Quantum Max Cut on a graph with 13 vertices and 18 edges

On 13 qubits, hᵢⱼ = (1 − SWAPᵢⱼ)/2 projects on a singlet. Bound the top eigenvalue λ of Σ hᵢⱼ over the 18 edges 1–2, 1–3, 2–3, 3–4, 3–5, 4–5, 4–11, 5–6, 6–7, 6–9, 7–8, 7–10, 8–9, 9–10, 9–13, 10–11, 11–12, 12–13.

Bounds are rounded outwards (lower ones down, upper ones up). Percentages come from the printed bounds, and the share of λ that the matching achieves is rounded down.

Any state's score bounds λ from below. A maximum cut, {1,3,4,6,8,10,12,13} | {2,5,7,9,11}, misses 1–3, 3–4, 12–13, and scores 15/2 as a product state. Singlets on the matching 1–3, 4–11, 5–6, 7–10, 8–9, 12–13 leave 1/4 on the other edges, and score 6 + 12/4 = 9.

From above, a star of d edges has Σh ≤ (d+1)/2, so the positive parts of 2⟨h⟩ − 1 form a fractional matching. Its dual, yᵢ + yⱼ ≥ 1 with y = 1/2 on every vertex, gives λ ≤ (18 + 6.5)/2 = 12.25.

Squares of Hermitian operators are nonnegative, and expand by h² = h and {hᵢⱼ, hᵢₖ} = (hᵢⱼ + hᵢₖ − hⱼₖ)/2.
  (4 − 3h₅,₆ − (h₆,₇ + h₆,₉))² = 16 − 12h₅,₆ − 5(h₆,₇ + h₆,₉) − 1.5(h₅,₇ + h₅,₉) − 0.5h₇,₉, weight 14
  (7 − 2h₆,₇ − 4(h₇,₈ + h₇,₁₀))² = 49 − 16h₆,₇ − 28(h₇,₈ + h₇,₁₀) − 4(h₆,₈ + h₆,₁₀) − 8h₈,₁₀, weight 6
  (4 − (h₆,₉ + h₉,₁₃) − 2(h₈,₉ + h₉,₁₀))² = 16 − 4.5(h₆,₉ + h₉,₁₃) − 8(h₈,₉ + h₉,₁₀) − (h₆,₈ + h₆,₁₀ + h₈,₁₃ + h₁₀,₁₃) − 0.5h₆,₁₃ − 2h₈,₁₀, weight 21
  (2 − (h₄,₁₁ + h₁₀,₁₁ + h₁₁,₁₂))² = 4 − 2(h₄,₁₁ + h₁₀,₁₁ + h₁₁,₁₂) − 0.5(h₄,₁₀ + h₄,₁₂ + h₁₀,₁₂), weight 84
  (5 − 2h₉,₁₃ − 4h₁₂,₁₃)² = 25 − 12h₉,₁₃ − 20h₁₂,₁₃ − 4h₉,₁₂, weight 6
  (3 − 2(h₁,₂ + h₁,₃ + h₂,₃))² = 9 − 6(h₁,₂ + h₁,₃ + h₂,₃), weight 28
  (3 − 2(h₃,₄ + h₃,₅ + h₄,₅))² = 9 − 6(h₃,₄ + h₃,₅ + h₄,₅), weight 28
The weighted sum is ≥ 0, with constant 14×16 + 6×49 + 21×16 + 84×4 + 6×25 + 28×9 + 28×9 = 1844. Dropping non-edges, each coefficient of −h should reach 168:
  1–2: 28×6 = 168
  1–3, 2–3: 28×6 = 168
  3–4: 28×6 = 168
  3–5: 28×6 = 168
  4–5: 28×6 = 168
  4–11: 84×2 = 168
  5–6: 14×12 = 168
  6–7: 14×5 + 6×16 = 166, short by 2
  6–9: 14×5 + 21×4.5 = 164.5, short by 3.5
  7–8: 6×28 = 168
  7–10: 6×28 = 168
  8–9: 21×8 = 168
  9–10: 21×8 = 168
  9–13: 21×4.5 + 6×12 = 166.5, short by 1.5
  10–11: 84×2 = 168
  11–12: 84×2 = 168
  12–13: 6×20 = 120, short by 48
Since h ≤ 1, λ ≤ (1844 + 55)/168 < 11.3036.

Diagonalization certifies 10.5026 ≤ λ ≤ 10.5027. Measured from the lower end, the stars are 17% off and these squares 7.6%. At level k of a hierarchy, a semidefinite program finds the best sum of squares of degree-k polynomials in Paulis or swaps:
  Pauli level 1 (67 moments): λ ≤ 14.9837, 43% off
  swap level 1 (1662 moments, 1 s): λ ≤ 10.7380, 2.2% off
  Pauli level 2 (1662 moments, 2 s): λ ≤ 10.5948, 0.88% off

Uncertified ⟨h⟩ at swap level 1 (in brackets, the top eigenstate), for one edge of each symmetry class: 0.73 (1.00) on 1–2, 0.38 (0.25) on 1–3, 0.58 (0.42) on 3–4, 0.51 (0.57) on 3–5, 0.38 (0.41) on 4–5, 0.75 (0.81) on 4–11, 0.77 (0.70) on 5–6, 0.57 (0.58) on 6–7, 0.56 (0.58) on 6–9, 0.72 (0.69) on 7–8, 0.65 (0.68) on 7–10, 0.69 (0.70) on 8–9, 0.59 (0.64) on 9–10, 0.49 (0.40) on 9–13, 0.59 (0.46) on 10–11, 0.51 (0.48) on 11–12, 0.86 (0.89) on 12–13. The relaxation puts 17.653 on the 55 pairs within {3…13}, where a total spin ≥ 1/2 allows (11 − 1)(11 + 3)/8 = 17.5. That constraint alone gives 10.7275, closing 4% of the gap.

By the printed squares alone, the matching achieves 9/11.3036 ≥ 79.6% of λ.